The ground-state spin of spins 1 and 2 on a triangulated polyhedron with 14 vertices

Sites 1…5, 10…14 have spin s = 2; sites 6, 7, 8, 9 have spin s = 1. H = Σ J Sᵢ·Sⱼ over 36 bonds:
J = 4 on 2–6, 2–7, 3–7, 3–8, 4–8, 4–9, 5–6, 5–9, 6–10, 6–14, 7–12, 7–14, 8–11, 8–12, 9–10, 9–11
J = 2 on 1–2, 1–3, 1–4, 1–5, 2–3, 2–5, 3–4, 4–5, 10–11, 10–13, 10–14, 11–12, 11–13, 12–13, 12–14, 13–14
J = −1 on 6–7, 6–9, 7–8, 8–9
Without diagonalizing, which total spin from 0 to 24 has the least energy E(S)? M is the total Sᶻ.

Bounds are rounded outwards (lower ones down, upper ones up). Differences and the percentage come from the printed bounds.

Lieb–Mattis fails on the loop 1–2–3–1, with its 3 antiferromagnetic bonds. A best collinear state turns 2, 3, 4, 5, 10, 11, 12, 14 down and frustrates 2–3, 2–5, 3–4, 4–5, 10–11, 10–14, 11–12, 12–14, for an energy −260 + 2×64 = −132 and |M| = 8.

S(A) sums the spins on the sites A, and a ⊗ b → c gives the sizes of two spins and of their sum. In a coupled state Sᵢ acts as gᵢS(A) (projection theorem), with g = 1 at first. Joining A to B adds the energy K times the product S(A)·S(B), where K = Σ J gᵢgⱼ over the bonds between them:
  Align S(1,6,7,8,9) to 6: g = 1/6 for s = 1 and 1/3 for s = 2, inner bonds −4×1×1 = −4.
  Align S(2,4) to 4: g = 1/2.
  Align S(3,5) to 4: g = 1/2.
  Align S(10,12) to 4: g = 1/2.
  Align S(11,14) to 4: g = 1/2.
  S(2,4) with S(3,5), 4 ⊗ 4 → 6: product (42 − 20 − 20)/2 = 1, K = 4×2×(1/2)×(1/2) = 2, energy 2; g scales by 1/2 and 1/2.
  S(10,12) with S(11,14), 4 ⊗ 4 → 6: product (42 − 20 − 20)/2 = 1, K = 4×2×(1/2)×(1/2) = 2, energy 2; g scales by 1/2 and 1/2.
  S(10,11,12,14) with S₁₃, 6 ⊗ 2 → 4: product (20 − 42 − 6)/2 = −14, K = 4×2×(1/4) = 2, energy −28; g scales by (42 − 14)/20 = 7/5 and −2/5.
  S(2,3,4,5) with S(10…14), 6 ⊗ 4 → 10: product (110 − 42 − 20)/2 = 24, K = 0, energy 0; g scales by (42 + 24)/110 = 3/5 and 2/5.
  S(1,6,7,8,9) with S(2,3,4,5,10…14), 6 ⊗ 10 → 4: product (20 − 42 − 110)/2 = −66, K = 4×2×(3/20)×(1/3) + 8×4×(3/20)×(1/6) + 8×4×(7/50)×(1/6) = 146/75, energy −128.48.
So min E ≤ −4 + 2×2 − 28 − 128.48 = −156.48, with S = 4. A matrix-product state certifies E(4) ≤ −164.75. Any sector with a lower bound above that is out.

Split H − 16M into solvable pieces and their symmetry images, whose minima add up to a lower bound. M′ is a piece's own M:
  −S₆·S₇ is least at 1 ⊗ 1 → 2: −1; likewise S₆·S₉, S₇·S₈ and S₈·S₉
  (4/3) S₂·S(6,7) − (8/3)M′ is least at 2 ⊗ 2 → 1: (4/3)×(−5) − (8/3)×1 = −28/3 [8 images]
  (5/3) S₆·S(2,5,10,14) is least at 1 ⊗ 8 → 7: (5/3)×(−9) = −15; likewise S₇·S(2,3,12,14), S₈·S(3,4,11,12) and S₉·S(4,5,10,11)
  (1/2) S(1,2,3)² − 4M′ is least at spin 3: (1/2)×12 − 4×3 = −6 [8 images]
  (1/2) S(2,3,7)² − (8/3)M′ is least at spin 2: (1/2)×6 − (8/3)×2 = −7/3 [8 images]
Bonds in several pieces get their full J: 2×1 = 2 on 1–2, 2–3; 5/3 + 4/3 + 1 = 4 on 2–6 (and bonds equivalent by symmetry). The pieces' fields total 4×4 = 16 on 1, 13; 2×4 + 3×8/3 = 16 on 2, 3, 4, 5, 10, 11, 12, 14; 6×8/3 = 16 on 6, 7, 8, 9. Subtract the squares' s(s+1) terms, 128. The sum is −4×1 − 8×28/3 − 4×15 − 8×6 − 8×7/3 − 128 = −1000/3, so at M = S, E(S) ≥ −1000/3 + 16S. That reaches −164.75 at S ≈ 10.54, and excludes S ≥ 11.

A moment bound minimizes ⟨H⟩ requiring only ⟨O†O⟩ ≥ 0 for spin polynomials O of a given degree (at degree 3, scalars and vectors on connected sites), and that S² acts as S(S+1) in the moments used. Optimality adds two facts about a sector's lowest state: ⟨[H, Sᵢ·Sⱼ×Sₖ]⟩ = 0, and ⟨[O, [H, O]]⟩ ≥ 0 for O = Σ c Sᵢ·Sⱼ. Certified bounds on E(S) (costs are for S = 4), with a dash where one wasn't run:
S | multiplets | degree 1 (13 moments, <0.1 s) ≥ | degree 2 (350, 0.5 s) ≥ | + optimality (350, 1 s) ≥ | + degree 3 (3663, 31 s) ≥ | trial ≤
0 | 1,353,291 | −219.43 | −163.58 | – | – | –
1 | 3,899,673 | −226.43 | −165.92 | −165.46 | −163.05 | –
2 | 5,995,641 | −230.29 | −167.29 | −166.91 | −164.74 | −164.10
3 | 7,433,916 | −233.03 | −167.68 | −167.36 | −165.44 | −164.46
4 | 8,122,428 | −234.73 | −167.08 | −166.82 | −165.15 | −164.75
5 | 8,089,479 | −235.41 | −165.48 | −165.27 | −163.87 | −163.12
6 | 7,463,055 | −235.09 | −162.88 | – | – | –
7 | 6,432,351 | −233.76 | −159.26 | – | – | –
8 | 5,203,269 | −231.43 | −154.47 | – | – | –
9 | 3,959,355 | −224.51 | −143.54 | – | – | –
10 | 2,836,107 | −211.90 | −131.20 | – | – | –
The spins not listed are already excluded.

Degree 1 removes none; degree 2 removes S = 0 and 6 to 10; optimality removes none; degree 3 removes S = 1, 2 and 5. E(4) is enclosed to 0.4 (0.24% of 164.75). The bounds don't decide between S = 3 and 4. The trial energy for S = 3 is 0.29 above that for 4, and E(3) is enclosed to 0.98. The collinear 8 is ruled out.

Uncertified mean ⟨Sᶻᵢ⟩ at M = S = 4 in the last relaxation (trial state in brackets): −1.55 (−1.55) on {1,13}, 1.26 (1.27) on {2,3,4,5,10,11,12,14}, −0.75 (−0.76) on {6,7,8,9}. Over all sites they add up to M, apart from rounding.